Free energy of a mixed-spin Heisenberg cluster of seven sites

Quantum spins a of size 1/2 and b, c, d, e, f, g of size 1 have H = ΣJ S·S′ = a·b + a·c + a·d + a·e + a·f + a·g + b·c + c·d + c·f + d·e. With ħ and Boltzmann's constant 1, bound F = −T ln Z at T = 2.

Bounds are rounded outwards (lower ones down, upper ones up), and the gaps between them come from the printed numbers.

There are 2 × 3⁶ = 1458 states. With X = S(S + 1) = 3/4 and 2, the means mₙ of Hⁿ over them are m₁ = 0, m₂ = ΣJ²XX′/3 = (6×(3/4)×2 + 4×2²)/3 = 25/3 and, with four triangles, abc, acd, acf and ade, m₃ = (2/3)ΣΠ(JX) − ΣJ³XX′/6 = (2/3)(4×3) − 25/6 = 23/6. Exact integer traces give the next ones as 6707/36, 13205/72, 279221/48, 6702227/864.

Adding angular momenta, a·(b + f + g) ≥ −2, c·(a + b + d + f) ≥ −9/2 and (a·d + a·e + d·e) ≥ −2, so H ≥ −17/2. Parallel spins give the ceiling 7.

Z/1458 is the mean over the spectrum of φ(x) = exp(−(1/2)x), whose derivatives alternate in sign. A Gauss, Radau or Lobatto rule replaces the spectrum by a few weighted nodes with the same first K moments. It fixes none, one or both of those two ends as nodes, and the others are the roots of an orthogonal polynomial. By Hermite's remainder it overestimates Z if it has a node at −17/2, and otherwise underestimates it.
K = 2: Radau gives (100/967) φ(−17/2) + (867/967) φ(50/51) ≈ 7.250 + 0.549, so F ≥ −18.678.
   Radau gives (147/172) φ(−25/21) + (25/172) φ(7) ≈ 1.550 + 0.004, so F ≤ −15.451.
K = 3: Lobatto gives 0.04810 φ(−17/2) + 0.8545 φ(−98/307) + 0.09737 φ(7) ≈ 3.372 + 1.002 + 0.003, so F ≥ −17.523.
   Gauss, from the roots of 150x² − 69x − 1250, gives 0.5397 φ(−2.666) + 0.4603 φ(3.126) ≈ 2.047 + 0.096, so F ≤ −16.094.
K = 4: Radau, from the roots of 15261x² − 33435x − 101278, gives 0.020145 φ(−17/2) + 0.65106 φ(−1.7039) + 0.3288 φ(3.895) ≈ 1.4123 + 1.5262 + 0.0469, so F ≥ −16.758.
   Radau, from the roots of 33702x² + 71511x − 177262, gives 0.3475 φ(−3.588) + 0.6000 φ(1.466) + 0.05246 φ(7) ≈ 2.090 + 0.288 + 0.002, so F ≤ −16.303.
K = 5: Lobatto, from the roots of x² + 0.4616x − 5.790, gives 0.010446 φ(−17/2) + 0.46970 φ(−2.648) + 0.47915 φ(2.186) + 0.040704 φ(7) ≈ 0.732 + 1.765 + 0.161 + 0.001, so F ≥ −16.526.
   Gauss, from the roots of x³ − 0.57132x² − 22.094x + 0.92768, gives 0.20206 φ(−4.4455) + 0.6226 φ(0.04195) + 0.1753 φ(4.975) ≈ 1.8656 + 0.6097 + 0.0146, so F ≤ −16.394.
K = 6: Radau, from the roots of x³ − 2.5913x² − 17.668x + 14.333, gives 0.005383 φ(−17/2) + 0.3052 φ(−3.541) + 0.5581 φ(0.7523) + 0.1313 φ(5.380) ≈ 0.377 + 1.793 + 0.383 + 0.009, so F ≥ −16.452.
   Radau, from the roots of x³ + 2.655739x² − 15.24648x − 16.04565, gives 0.12604 φ(−5.0468) + 0.55629 φ(−0.95125) + 0.28936 φ(3.3423) + 0.028310 φ(7) ≈ 1.572 + 0.895 + 0.054 + 0.001, so F ≤ −16.419.

Twenty traces took 0.6 s. Gaps are relative to −T ln 1458 − F, which is 1.86 at the last row's midpoint, and K = 11 is skipped.
K | F ≥ | F ≤ | gap
6 | −16.452 | −16.419 | 1.8%
7 | −16.4346 | −16.4275 | 0.38%
8 | −16.4308 | −16.4293 | 0.081%
9 | −16.42998 | −16.42972 | 0.014%
10 | −16.429839 | −16.429798 | 0.0022%
12 | −16.42981140 | −16.42981060 | 4.3×10⁻⁵%
For the lower bound at K = 6, the bond-by-bond floor −14 gives −16.522, and the floor −7.11 from a certified diagonalization gives −16.441.

The susceptibility has χT = tr M²e^(−H/T)/Z, with M = ΣSᶻ. The same rules bound that trace, on the spectrum weighted by M², and it is divided by the opposite bound on Z. The mean of M² over all states is ΣX/3 = 17/4, that of M²H is (2/9)ΣJXX′ = 50/9, and higher powers of H give 5141/108, 34939/216, 1698295/1296, 45643795/7776. With K = 12:
T | F ≥ | F ≤ | χT ≥ | χT ≤
8 | −58.788 | −58.787 | 3.647 | 3.648
4 | −30.131 | −30.130 | 3.205 | 3.206
2 | −16.430 | −16.429 | 2.654 | 2.655
1 | −10.489 | −10.487 | 2.201 | 2.206
1/2 | −8.40 | −8.31 | 1.66 | 2.46